Moment hierarchy for the transverse-field Ising antiferromagnet on the Shastry–Sutherland lattice, J = (1, 0.5), h = 0.5

Spins 1/2 with Pauli matrices X, Y, Z sit on the infinite Shastry–Sutherland lattice (a square lattice with orthogonal diagonal dimers, equivalent to the tiling 3².4.3.4). Its 2D cell has four sites (A1 to A4), and A2(−1,0) is A2 shifted by (−1,0) cells. Each cell's ten bonds form two symmetry classes:
class 1, J₁ = 1: A1–A2, A1–A2(−1,0), A1–A3, A1–A3(0,1), A2–A4, A2–A4(0,1), A3–A4, A3–A4(−1,0) (making a connected net)
class 2, J₂ = 0.5: A1–A4(−1,1), A2–A3 (making dimers)
H = Σ J ZᵢZⱼ − h Σ Xᵢ counts each bond once, with h = 0.5. Bound the ground-state energy per site, e.

Bounds and proved ranges are rounded outwards (lower ends down, upper ends up). Gaps and percentages come from the printed numbers.

Let z₁, z₂ be the means of ⟨ZZ⟩ over each class and x that of ⟨X⟩ over the sites. Then e = 2z₁ + 0.25 z₂ − 0.5 x. Squares give a first bound. Products are symmetrized, so that anticommuting strings cancel, and a string outside H is bounded by ±1.
Call A1 site 0 and A2, A3, A2(−1,0), A3(0,1), A4(−1,1) sites 1 to 5, with T₁ = Z₀Z₁+Z₀Z₂+Z₀Z₃+Z₀Z₄, T₂ = Z₀Z₅ and T₃ = X₀. For V = −3.75 − 0.97 T₁ − 0.25 T₂ + T₃,
  0 ≤ V² = 14.0625 + 7.275 T₁ + 1.875 T₂ − 7.5 T₃ + 0.9409 T₁² + 0.485 T₁T₂ − 1.94 T₁T₃ + 0.0625 T₂² − 0.5 T₂T₃ + T₃².
On average T₁ = 4z₁, T₂ = z₂, T₃ = x, T₁² ≤ 14 + 2z₂, T₁T₂ ≤ 2 + 2z₁, T₁T₃ = 0, T₂² = 1, T₂T₃ = 0 and T₃² = 1, so 30.07 z₁ + 3.7568 z₂ − 7.5 x ≥ −29.2676.
Multiplying by 0.06651 gives e ≥ −1.94659 + R, with the remainder R = 0.00005 z₁ + 0.00014 z₂ − 0.00118 x (rounded away from zero). Since z₁ ≥ −1, z₂ ≥ −1 and x ≤ 1, R ≥ −0.00137. So e ≥ −1.9480.

Any state bounds e from above. These repeat a unit along the given cell vectors, perhaps with commuting or disjoint gates on top, so that interval arithmetic can evaluate them on the infinite lattice.
optimized unit | repeated by | e ≤
four unentangled spins | (1,0) (0,1) | −1.7857
four spins with 10 commuting gates exp(−iθSᶻSᶻ), one a bond, in local axes | (1,0) (0,1) | −1.7857
one 16-site cluster | (2,0) (0,2) | −1.7857
one 16-site cluster joined by three 4-site gates | (2,0) (1,−2) | −1.7858

The matrix ⟨P†Q⟩ over any list of operators is positive semidefinite in every state. A ground state averaged over symmetries keeps its energy, so entries can be equated under translations and 8 point operations, and many vanish or coincide by spin symmetries and time reversal. Optimizing over the remaining entries, or moments, is a semidefinite program, whose dual certificate is verified in interval arithmetic. The list is centred on A1, with 1 included, and reach is the sum of an operator's sites' distances from the centre, in bonds. For example, with A1, A2, A4(−1,1), A3 as sites 0 to 3, the matrix's real part includes
P \ Q | Z₀ | Z₁ | Z₂ | Z₃ | iY₀
Z₀ | 1 | z₁ | z₂ | z₁ | x
Z₁ | z₁ | 1 | ⟨Z₁Z₂⟩ | z₂ | 0
Z₂ | z₂ | ⟨Z₁Z₂⟩ | 1 | ⟨Z₁Z₂⟩ | 0
Z₃ | z₁ | z₂ | ⟨Z₁Z₂⟩ | 1 | 0
iY₀ | x | 0 | 0 | 0 | 1

rung | operators added (how many) | moments | e ≥ | relative gap to −1.7858 | uncertified z₁, z₂, x | seconds
1 | X, Y, Z to reach 1 (18); H's own bond strings to reach 1 (5) | 28 | −1.7942 | 0.47% | −0.97, 0.97, 0.18 | <0.1
2 | X, Y, Z to reach 2 (51); H's own bond strings to reach 2 (8) | 94 | −1.7907 | 0.27% | −0.98, 0.97, 0.16 | <0.1
3 | other Pauli strings on bonds to reach 2 (64) | 345 | −1.7860 | 0.011% | −0.98, 0.98, 0.14 | <0.1
4 | products of spins two steps apart to reach 2 (162) | 1308 | −1.7859 | 0.0056% | −0.98, 0.98, 0.14 | 1
5 | H's own bond strings to reach 3 (22); three-spin products to reach 3 (675) | 6748 | −1.7859 | 0.0056% | −0.98, 0.98, 0.14 | 99
Three-spin products live on connected triples.

Starting from rung 4's −1.7859, each group of operators is either dropped or extended by one shell, and the extensions' gains were used to choose rung 5:
operators | e ≥ if dropped | next reach (how many) | moments | e ≥ if extended
X, Y, Z | −1.7859 | 3 (99) | 1931 | −1.7859
H's own bond strings | −1.7859 | 3 (22) | 1487 | −1.7859
other Pauli strings on bonds | −1.7860 | 3 (176) | 2518 | −1.7859
products of spins two steps apart | −1.7860 | 3 (324) | 2962 | −1.7859
three-spin products | absent | 2 (270) | 1465 | −1.7859

Rung 4 raises the −1.9480 worked out above to −1.7859, with a separate certificate that isn't printed. So −1.7859 ≤ e ≤ −1.7858. Diagonalizing 16 sites with periods (2,0) (0,2) gives an uncertified −1.7858. Minimizing and maximizing a mean under rung 4 and e ≤ −1.7858 bounds it too.
symmetry-averaged mean | rung 5, uncertified | best trial state | proved range
z₁ | −0.979 | −0.979 | −0.981 to −0.977
z₂ | 0.979 | 0.979 | 0.977 to 0.981
x | 0.144 | 0.144 | 0.138 to 0.150
ZZ on A1–A4(−1,0) (2 steps) | 0.979 | not run | 0.977 to 0.981
ZZ on A1–A4 (2 steps) | 0.979 | not run | 0.977 to 0.981
ZZ on A1–A2(0,−1) (3 steps) | −0.979 | not run | −0.981 to −0.977
ZZ on A1–A1(1,1) (3 steps) | 0.979 | not run | not run
ZZ on A1–A4(1,1) (4 steps) | 0.979 | not run | not run

At other values of h, rung 4 and a state with commuting gates, its repeating unit and angles chosen afresh for each row, give these bounds, beside the rung's uncertified means:
h | e ≥ | e ≤ | relative gap | z₁ | z₂ | x | ZZ on A1–A4(−1,0)
0.1 | −1.7515 | −1.7514 | 0.0057% | −1.00 | 1.00 | 0.03 | 1.00
0.3 | −1.7629 | −1.7628 | 0.0057% | −0.99 | 0.99 | 0.09 | 0.99
0.7 | −1.8206 | −1.8203 | 0.016% | −0.96 | 0.96 | 0.20 | 0.96
0.9 | −1.8672 | −1.8666 | 0.032% | −0.93 | 0.93 | 0.26 | 0.93
1.3 | −1.9980 | −1.9953 | 0.14% | −0.85 | 0.84 | 0.39 | 0.84